Closed walks for free fermions on an infinite decorated chain of five sites per cell

Each site has one fermion mode, and the number of particles is free. H is the sum of h over all shifts of the site numbers by multiples of 5. Enclose the ground-state energy per cell, e₀, for
  (a) h = (−c₁†c₂ − 2c₁†c₄ − c₁†c₇ − c₂†c₄ − c₂†c₅ − 2c₃†c₅ − 2c₃†c₇ − 2c₅†c₆ + h.c.)
  (b) h = (−2c₁†c₂ − 2c₁†c₄ − c₁†c₇ − c₂†c₄ − 2c₂†c₅ − 2c₃†c₅ − 2c₃†c₇ − c₅†c₆ + h.c.)
  (c) h = (−3c₁†c₂ − 2c₁†c₄ − c₁†c₇ − c₂†c₄ − 3c₂†c₅ − c₃†c₅ − 2c₃†c₇ − c₅†c₆ + h.c.)

Bounds, including intermediate ones, are rounded outwards (lower ones down, upper ones up). Percentages come from the rounded numbers as printed.

(a) Let T be the one-particle matrix, with traces per cell. Filling its negative levels gives e₀ = (tr T − S)/2, with S = tr |T|. S is bounded through the traces of powers of T, which are sums over closed walks. Here tr T = 0. Applied to each site's unit vector, T, T² and T³ give the nonzero amplitudes (with × marking repeats)
  site 1: {−2 ×2, −1 ×2}, {1 ×6, 2 ×3, 6, 10}, {−34, −25, −22, −17, −8, −4 ×6, −2 ×6, −1 ×2}
  site 2: {−2, −1 ×4}, {1 ×2, 2 ×6, 6, 8}, {−28, −25, −17, −16, −12, −8 ×2, −6, −5 ×2, −4, −2 ×3, −1 ×4}
  site 3: {−2 ×2}, {2 ×4, 6, 8}, {−30, −28, −12, −6 ×2, −4 ×5, −2 ×3}
  site 4: {−2, −1}, {1 ×3, 2 ×3, 4, 5}, {−22, −12 ×2, −6 ×2, −5, −4 ×2, −2 ×6, −1}
  site 5: {−2 ×2, −1}, {1 ×3, 2 ×2, 4, 6, 9}, {−34, −30, −16, −8, −6 ×3, −5, −4, −2 ×6, −1}
Their squared norms add up to tr T² = 10 + 8 + 8 + 5 + 9 = 40, tr T⁴ = 154 + 126 + 116 + 56 + 144 = 596 and tr T⁶ = 2740 + 2344 + 1992 + 926 + 2550 = 10552. By Hölder's inequality, √((tr T²)³/tr T⁴) ≤ S ≤ √(n tr T²) for n sites. That is √(40³/596) ≤ S ≤ √(5·40), or 10.3625 ≤ S ≤ 14.1422.

By the rows' sums of absolute values, every level has a size x between 0 and 6. Sum over the levels a polynomial that is nonnegative there, and whose only odd power is x:
  (2x − 5)²(6 − x)(x + 11) = −4x⁴ + 339x² − 1445x + 1650, so S ≤ (−4·596 + 339·40 + 1650·5)/1445 ≤ 13.4436
  (x² − 6x + 7)²(x² + 12x + 43) = x⁶ − 51x⁴ + 1191x² − 3024x + 2107, so S ≤ (10552 − 51·596 + 1191·40 + 2107·5)/3024 = 4259/336 ≤ 12.6756
Finally, e₀ = −S/2.

Hence −6.3378 ≤ e₀ ≤ −5.1812, a gap of 22% of the upper bound's depth below the spectrum's mean (at 0). A grid of wavevectors gives −6.128 (uncertified).

(b) Here tr T = 0. Applied to each site's unit vector, T, T² and T³ give the nonzero amplitudes
  site 1: {−2 ×2, −1 ×2}, {1, 2 ×7, 4, 6, 10}, {−44, −26, −23, −22, −10, −8 ×2, −6 ×3, −4 ×5, −2 ×4}
  site 2: {−2 ×3, −1 ×2}, {1, 2 ×5, 4 ×2, 6, 14}, {−44, −40, −38, −23, −18, −14 ×2, −8, −6 ×3, −4 ×3, −2 ×4}
  site 3: {−2 ×2}, {2 ×2, 4 ×2, 6, 8}, {−40, −30, −12, −8 ×4, −6, −4 ×4, −2}
  site 4: {−2, −1}, {1, 2 ×5, 4, 5}, {−22, −18, −12, −8 ×3, −6 ×3, −4 ×2, −2 ×3, −1}
  site 5: {−2 ×2, −1}, {1, 2 ×3, 4 ×2, 6, 9}, {−38, −30, −26, −12 ×2, −10, −8, −6 ×2, −4 ×2, −2 ×4, −1}
So tr T² = 10 + 14 + 8 + 5 + 9 = 46, tr T⁴ = 181 + 285 + 140 + 62 + 162 = 830 and tr T⁶ = 4057 + 6461 + 3004 + 1297 + 3593 = 18412. By Hölder's inequality, √(46³/830) ≤ S ≤ √(5·46), or 10.8292 ≤ S ≤ 15.1658.

Now x ≤ 8:
  (x − 3)²(8 − x)(x + 14) = −x⁴ + 139x² − 726x + 1008, so S ≤ (−830 + 139·46 + 1008·5)/726 = 482/33 ≤ 14.6061
  (x² − 7x + 10)²(x² + 14x + 59) = x⁶ − 68x⁴ + 2211x² − 6860x + 5900, so S ≤ (18412 − 68·830 + 2211·46 + 5900·5)/6860 ≤ 13.5828
  x(x − 4)²(8 − x)(x² + 16x + 72) = −x⁶ + 104x⁴ − 3712x² + 9216x, so S ≥ (18412 − 104·830 + 3712·46)/9216 ≥ 11.1592
Finally, e₀ = −S/2.

Hence −6.7914 ≤ e₀ ≤ −5.5796, a gap of 22% of the upper bound's depth below the spectrum's mean (at 0). A grid of wavevectors gives −6.580.

(c) Here tr T = 0. Applied to each site's unit vector, T, T² and T³ give the nonzero amplitudes
  site 1: {−3, −2, −1 ×2}, {1, 2 ×2, 3 ×5, 7, 9, 15}, {−92, −38, −32, −31, −12, −11 ×3, −9 ×3, −6 ×2, −4, −3 ×5}
  site 2: {−3 ×2, −2, −1 ×2}, {1, 2 ×2, 3 ×4, 5, 6, 24}, {−92, −78, −53, −38, −28, −17 ×2, −12, −11, −9 ×3, −7, −6, −3 ×4}
  site 3: {−2, −1}, {2 ×2, 3, 5, 6, 7}, {−53, −21, −14, −9, −7 ×2, −6 ×4, −4, −3, −2}
  site 4: {−2, −1}, {1, 2 ×3, 3 ×2, 5, 6}, {−32, −28, −18, −14, −12, −9 ×2, −7, −6 ×2, −5, −3, −2 ×2, −1}
  site 5: {−3, −1 ×2}, {1, 2, 3 ×2, 5, 6, 9, 11}, {−78, −31, −21, −18, −15 ×2, −11 ×2, −9, −6, −5, −3 ×3, −2, −1}
So tr T² = 15 + 24 + 5 + 5 + 11 = 60, tr T⁴ = 409 + 682 + 127 + 92 + 286 = 1596 and tr T⁶ = 12776 + 20792 + 3798 + 2798 + 8676 = 48840. By Hölder's inequality, √(60³/1596) ≤ S ≤ √(5·60), or 11.6335 ≤ S ≤ 17.3206.

Now x ≤ 10:
  (x − 3)²(10 − x)(x + 16) = −x⁴ + 187x² − 1014x + 1440, so S ≤ (−1596 + 187·60 + 1440·5)/1014 = 2804/169 ≤ 16.5918
  (x² − 7x + 8)²(x² + 14x + 57) = x⁶ − 74x⁴ + 2201x² − 5488x + 3648, so S ≤ (48840 − 74·1596 + 2201·60 + 3648·5)/5488 ≤ 14.7661
  x(x − 5)²(10 − x)(2x² + 40x + 225) = −2x⁶ + 325x⁴ − 18125x² + 56250x, so S ≥ (2·48840 − 325·1596 + 18125·60)/56250 ≥ 11.8485
Finally, e₀ = −S/2.

Hence −7.3831 ≤ e₀ ≤ −5.9242, a gap of 25% of the upper bound's depth below the spectrum's mean (at 0). A grid of wavevectors gives −7.019.